Is there a gap in a qubit chain with the moves 0011 ↔ 1100 and 1001 ↔ 1010?

Each site of an infinite chain has the states |0⟩, |1⟩, and H = Σhᵢ, where hᵢ acts on 4 consecutive sites as P₁ + P₂ + P₃, with orthogonal projectors on
P₁: |0011⟩ + 3|1100⟩
P₂: 3|1001⟩ − |1010⟩
P₃: |0100⟩
Bound Δ, the infimum of the positive spectrum over all finite defects and domain walls between zero-energy states.

All bounds are rounded outwards (lower ones down, upper ones up).

The moves conserve the count N(1). Up to period 3, the repeating patterns on which no term acts are 0, 1 and 011.

Upper bounds. H maps a finite defect in such patterns only to other shapes and positions of it, and any positive level among these is at least Δ (z is the Bloch phase per step, tried at ±1). A search of hundreds of defects for low levels gave these examples:
- …000 101 000… and …000 1001 000… form a closed class, which stays in place. On it 10H = [[11,−3], [−3,29]]. Here the lowest level is (20 − 3√10)/10 ≤ 1.052.
- …000 11 000… only hops, in steps of 2. On it 10H = 10 + 3z + 3z⁻¹. At z = −1 this is 2/5.
- …111 00 111… and …111 010 111… form a closed class, which travels in steps of 2. On it 10H = [[19+3z+3z⁻¹,−3], [−3,1]]. At z = −1 the lowest level is (7 − 3√5)/10 ≤ 0.02918.
- …000 1101 110110… reaches more than 1000 shapes. Keeping 3, 10, 40, 200, 1000 of them, always adding the narrowest neighbour (widths up to 7, 10, 12, 12, 13), and minimizing ⟨H²⟩/⟨H⟩, which ignores zero modes, gives Δ ≤ 0.492, 0.0403, 0.00955, 0.00955, 0.00704.

On 5 sites, h₁+h₂ splits the strings on which it acts into connected classes:
00011 01100 (and 1 more with this spectrum): [[1,3], [3,9]]/10, eigenvalues 0, 1
00100 (and 1 more with this spectrum): 1
00111 11001 11010: [[1,3,0], [3,18,−3], [0,−3,1]]/10, eigenvalues 0, 1/10, 19/10
01001 01010: [[19,−3], [−3,1]]/10, characteristic polynomial 10x² − 20x + 1, eigenvalues (10 − 3√10)/10, (10 + 3√10)/10
10010 10100: [[9,−3], [−3,11]]/10, characteristic polynomial 10x² − 20x + 9, eigenvalues (10 − √10)/10, (10 + √10)/10
10011 10101 11100: [[10,−3,3], [−3,1,0], [3,0,9]]/10, eigenvalues 0, 7/10, 13/10

On 7 sites, h₁+h₂+h₃+h₄ has these lowest classes:
0011101 0011110 1100101 1100110 1101001 1101010 1111000: [[1,0,3,0,0,0,0], [0,1,0,3,0,0,0], [3,0,18,0,−3,0,0], [0,3,0,19,0,−3,3], [0,0,−3,0,20,−3,0], [0,0,0,−3,−3,2,0], [0,0,0,3,0,0,9]]/10, eigenvalues 0.0184, 0.0473, 0.131, 0.832, …
0100111 0101011 0111001 0111010: [[20,−3,3,0], [−3,1,0,0], [3,0,18,−3], [0,0,−3,1]]/10, characteristic polynomial 1000x⁴ − 4000x³ + 4100x² − 380x + 9, eigenvalues 0.0416, 0.0583, 1.64, 2.26
1001011 1001101 1010011 1010101 1011100 1110001: [[9,0,−3,0,0,0], [0,10,0,−3,0,3], [−3,0,21,−3,3,0], [0,−3,−3,2,0,0], [0,0,3,0,9,0], [0,3,0,0,0,9]]/10, characteristic polynomial (10x − 9)(10000x⁵ − 51000x⁴ + 90200x³ − 67200x² + 18972x − 729), eigenvalues 0.0452, 0.695, 0.783, 9/10, …
1001110 1010110 1110010 1110100: [[10,−3,3,0], [−3,1,0,0], [3,0,18,−3], [0,0,−3,11]]/10, characteristic polynomial 1000x⁴ − 4000x³ + 5000x² − 2000x + 9, eigenvalues 0.00455, 0.905, 1.10, 2.00

Lower bounds. Let εₘ be the least nonzero level of m consecutive terms with open ends. Terms more than 3 apart commute, so their products are ≥ 0, and ‖h‖ ≤ 1. Squaring the block and adding its translates, as Knabe did, then gives Δ ≥ (mεₘ − 3²)/(m − 3), which no length below makes positive. A semidefinite program also looks for a γ for which H² − γH splits into positive m-term pieces and positive distant products, so Δ ≥ γ.
m | largest matrix | εₘ ≥ | in the class of | unknowns in the program | γ | seconds
4 | 8 | 0.00455 | 1001110 | 61 | fails (≈ −0.86) | 0.06
5 | 18 | 0.000331 | 00001111 | 214 | fails (≈ −0.24) | 0.1
6 | 30 | 0.000331 | 000001111 | 797 | fails (≈ −0.060) | 0.4
7 | 65 | 0.000246 | 1001111101 | 2815 | fails (≈ −0.027) | 6
8 | 135 | 0.000007 | 00001101111 | – | not run | 0.1
9 | 264 | 0.000007 | 000001101111 | – | not run | 0.3

So Δ ≤ 0.00704, and none of these lower bounds is positive.